Choosing moments to bound the energy of a 10-site piece of the triangular lattice in the Hubbard model

The sites, with one orbital each, lie on a triangular grid:

 1   2       3
   4   5   6   7
         8
       9  10

The 14 nearest-neighbour bonds are 1–2, 4–5–6–7, 8–9–10, 1–4, 2–4, 2–5, 3–6, 3–7, 5–8, 6–8 and 8–10. The Hamiltonian is H = −t Σ hᵢⱼ + U Σ nᵢ↑nᵢ↓, where hᵢⱼ = Σσ (c†ᵢσ cⱼσ + h.c.) hops along a bond. Here t = −1 and U = 12, so energies are in units of |t|.

E₀ is the lowest energy of this finite lattice model with 10 electrons. Which of 11 families of constraints raise a lower bound on it most cheaply?

Bounds are rounded outwards (lower ones down, upper ones up). Unless stated otherwise, gaps and percentages come from the printed numbers.

The one-electron levels are −1.937, −1.732, −1 (three times), −0.767, 0.393, 1.732, 2.207 and 3.104, so 10 free electrons close a shell below a gap of 0.233, at a total of −13.34. With the interaction, the best determinant found, which breaks spin symmetry with |n↑ − n↓| up to 0.99, gives E₀ ≤ −1.6660, and a Lanczos vector of spin 0 over 63,504 determinants gives E₀ ≤ −2.4227. Their difference, 0.7567, serves as the correlation energy.

A ground state makes the matrix ⟨A†B⟩ positive semidefinite for A, B in any list of operators, and has ⟨A†(Σnᵢ − 10)⟩ = 0, so the least ⟨H⟩ under these conditions is a lower bound. The first list has 1, cᵢσ, nᵢ, nᵢ↑nᵢ↓, cᵢ↑cᵢ↓, the spins Sᵢ and their adjoints. Averaging over spin rotations and the 16 permutations of the sites that preserve H leaves 111 unknown moments, and the bound is −12.9763. No state has the optimal moments found. They make site 6 empty, single and double with probabilities p₀ = 0.000, p₁ = 1.000 and p₂ = 0.000, for which Cauchy–Schwarz limits √(⟨h₃₆⟩² + ⟨h₅₆⟩² + ⟨h₆₇⟩² + ⟨h₆₈⟩²) to √(8p₁)(√p₀ + √p₂) = 0.00, yet they have √(0.786² + 0.901² + 0.786² + 1.074²) = 1.79.

At site 2 the equations of motion are
  [c₂↑, H] = c₁↑ + c₄↑ + c₅↑ + 12n₂↓c₂↑,
  [n₂↓c₂↑, H] = 12n₂↓c₂↑ + (n₂↓c₁↑ − S⁻₂c₁↓ + c†₁↓c₂↑c₂↓) + (n₂↓c₄↑ − S⁻₂c₄↓ + c†₄↓c₂↑c₂↓) + (n₂↓c₅↑ − S⁻₂c₅↓ + c†₅↓c₂↑c₂↓).
They suggest some of these 11 candidates, each taken together with adjoints, spin-rotated images and i ↔ j:
- Hubbard operators: nᵢ↓cᵢ↑ on the 10 sites
- bond hops: c†ᵢσ cⱼσ′ on the 14 bonds
- spin-dressed electrons: Sᶻᵢcⱼ↑ + S⁻ᵢcⱼ↓ on the 14 bonds
- charge-dressed electrons: nᵢcⱼ↑ on the 14 bonds
- pair-dressed holes: c†ⱼ↓cᵢ↑cᵢ↓ on the 14 bonds
- spin-dressed Hubbard operators: Sᶻᵢ(nⱼ↓ − ½)cⱼ↑ + S⁻ᵢ(nⱼ↑ − ½)cⱼ↓ on the 14 bonds
- distant spin dressings: Sᶻᵢcₖ↑ + S⁻ᵢcₖ↓ on the 13 pairs i, k two bonds apart
- distant pair dressings: c†ₖ↓cᵢ↑cᵢ↓ on the 13 pairs i, k two bonds apart
- three-site operators: the spin-½ parts of c†cc, one factor per site, on the 19 connected triples
- four-site density matrices: ρ ⪰ 0 on the 29 connected sets of four
- stationarity conditions: ⟨[H, A†B]⟩ = 0, true of any eigenstate, for A and B of the form cᵢ↑ or nᵢ↓cᵢ↑

Each round tries every candidate left. The table gives the share of the remaining gap that it closes, and in brackets the moments that it adds. Of those that close at least 2% and a third of the round's largest share, the best per added moment is kept. A row ends when its family is kept, and too large means over 3500 moments. We stop after six rounds. Figures for sets whose bounds aren't printed use unrounded values.

candidate | round 1 | round 2 | round 3 | round 4 | round 5 | round 6
Hubbard operators | 84% (41)
bond hops | 88% (179) | 35% (168) | 5% (140) | 1% (117) | 33% (117)
spin-dressed electrons | 0% (153) | 82% (176)
charge-dressed electrons | 80% (149) | 20% (172) | 11% (256) | 13% (319) | 9% (424) | 15% (404)
pair-dressed holes | 61% (138) | 10% (180) | 8% (262) | 10% (323) | 5% (428) | 33% (404)
spin-dressed Hubbard operators | 0% (169) | 59% (176) | 36% (249) | 41% (351)
distant spin dressings | 0% (112) | 7% (142) | 37% (227)
distant pair dressings | 6% (105) | 0.1% (139) | 1% (227) | 1% (272) | 0.4% (360) | 1% (355)
three-site operators | 0% (842) | 9% (1015) | 21% (1276) | 15% (1465) | 15% (1816) | 47% (1730)
four-site density matrices | too large | too large | too large | too large | too large | too large
stationarity conditions | 0% (48) | <0.1% (36) | 1% (36) | 1% (36) | 0.2% (36) | 5% (26)

round | added | moments | largest block | seconds for the kept set | E₀ ≥ | gap/correlation energy
1 | Hubbard operators | 152 | 10 | 0.07 | −4.1291 | 226%
2 | spin-dressed electrons | 328 | 21 | 0.1 | −2.7239 | 40%
3 | distant spin dressings | 555 | 29 | 0.3 | −2.6135 | 25%
4 | spin-dressed Hubbard operators | 906 | 40 | 0.7 | −2.5362 | 15%
5 | bond hops | 1023 | 40 | 0.9 | −2.4984 | 10%
6 | pair-dressed holes | 1427 | 51 | 1.4 | −2.4732 | 6.7%

The spin-dressed electrons work together with the Hubbard operators: they raise the bound by under 0.001 in round 1, but by 1.4052 in round 2. Once the Hubbard operators are in, the gain from bond hops falls from 9.257 to 0.594. Leaving one family out of the final set multiplies its gap by 5.8 (Hubbard operators), 6.9 (spin-dressed electrons), 2.0 (distant spin dressings), 3.3 (spin-dressed Hubbard operators), 2.1 (bond hops) and 1.50 (pair-dressed holes).

Here are some uncertified moments of the optima found, beside the symmetry-averaged trial state's. Spin correlations are left out where the energy needn't fix them yet.

moment | round 1 | round 2 | round 6 | trial state
⟨n₁⟩ | 1.000 | 1.002 | 1.004 | 1.005
⟨n₂⟩ | 1.000 | 0.998 | 0.995 | 0.994
⟨n₃⟩ | 1.000 | 1.001 | 1.002 | 1.003
⟨n₅⟩ | 1.000 | 1.002 | 1.000 | 0.999
⟨n₆⟩ | 1.000 | 0.999 | 0.998 | 0.997
⟨n₁↑n₁↓⟩ | 0.020 | 0.017 | 0.020 | 0.020
⟨n₂↑n₂↓⟩ | 0.029 | 0.021 | 0.016 | 0.015
⟨n₃↑n₃↓⟩ | 0.021 | 0.018 | 0.017 | 0.018
⟨n₅↑n₅↓⟩ | 0.036 | 0.031 | 0.027 | 0.024
⟨n₆↑n₆↓⟩ | 0.038 | 0.029 | 0.025 | 0.022
⟨h₁₂⟩ | −0.536 | −0.405 | −0.433 | −0.444
⟨h₂₄⟩ | −0.533 | −0.263 | −0.076 | −0.012
⟨h₂₅⟩ | −0.498 | −0.400 | −0.416 | −0.447
⟨h₃₆⟩ | −0.536 | −0.341 | −0.245 | −0.166
⟨h₃₇⟩ | −0.581 | −0.481 | −0.530 | −0.634
⟨S₁·S₂⟩ | – | −0.412 | −0.451 | −0.478
⟨S₂·S₄⟩ | – | −0.109 | 0.132 | 0.232
⟨S₂·S₅⟩ | – | −0.345 | −0.400 | −0.470
⟨S₃·S₆⟩ | – | −0.249 | −0.118 | −0.0004

The mean occupations per one-electron orbital, each rounded on its own, are:

level | round 1 | round 2 | round 6 | trial state
−1.937 | 1.513 | 1.444 | 1.364 | 1.333
−1.732 | 1.467 | 1.346 | 1.308 | 1.296
−1.000 | 1.283 | 1.204 | 1.189 | 1.214
−0.767 | 1.211 | 1.088 | 1.098 | 1.038
0.393 | 0.834 | 0.803 | 0.858 | 0.843
1.732 | 0.478 | 0.625 | 0.687 | 0.706
2.207 | 0.385 | 0.579 | 0.606 | 0.610
3.104 | 0.265 | 0.503 | 0.514 | 0.533

With the multipliers checked in interval arithmetic, the families kept give −2.4732 ≤ E₀ ≤ −2.4227. For other values of U, here is the bracket with the first list and Hubbard operators, and the share of it that one more family closes. Families that would need 1800 moments or more in the original model are left out.

U | −8 | −2 | 1 | 2 | 4 | 8 | 16
E₀ ≤ | −44.116 | −19.478 | −10.893 | −8.965 | −6.166 | −3.517 | −1.840
E₀ ≥ | −45.571 | −20.230 | −11.491 | −10.161 | −8.107 | −5.562 | −3.249
bond hops | 19% | 38% | 49% | 43% | 37% | 35% | 34%
spin-dressed electrons | 28% | 45% | 80% | 76% | 73% | 78% | 84%
charge-dressed electrons | 63% | 63% | 36% | 30% | 25% | 22% | 17%
pair-dressed holes | 31% | 30% | 21% | 18% | 15% | 12% | 7%
spin-dressed Hubbard operators | 26% | 19% | 21% | 21% | 25% | 41% | 72%
distant spin dressings | 1% | 4% | 8% | 6% | 7% | 8% | 6%
distant pair dressings | 4% | 5% | 3% | 1% | 1% | 0.3% | 0.1%
three-site operators | 15% | 24% | 15% | 14% | 13% | 11% | 7%
stationarity conditions | 0.1% | <0.1% | <0.1% | 0% | 0% | 0% | 0%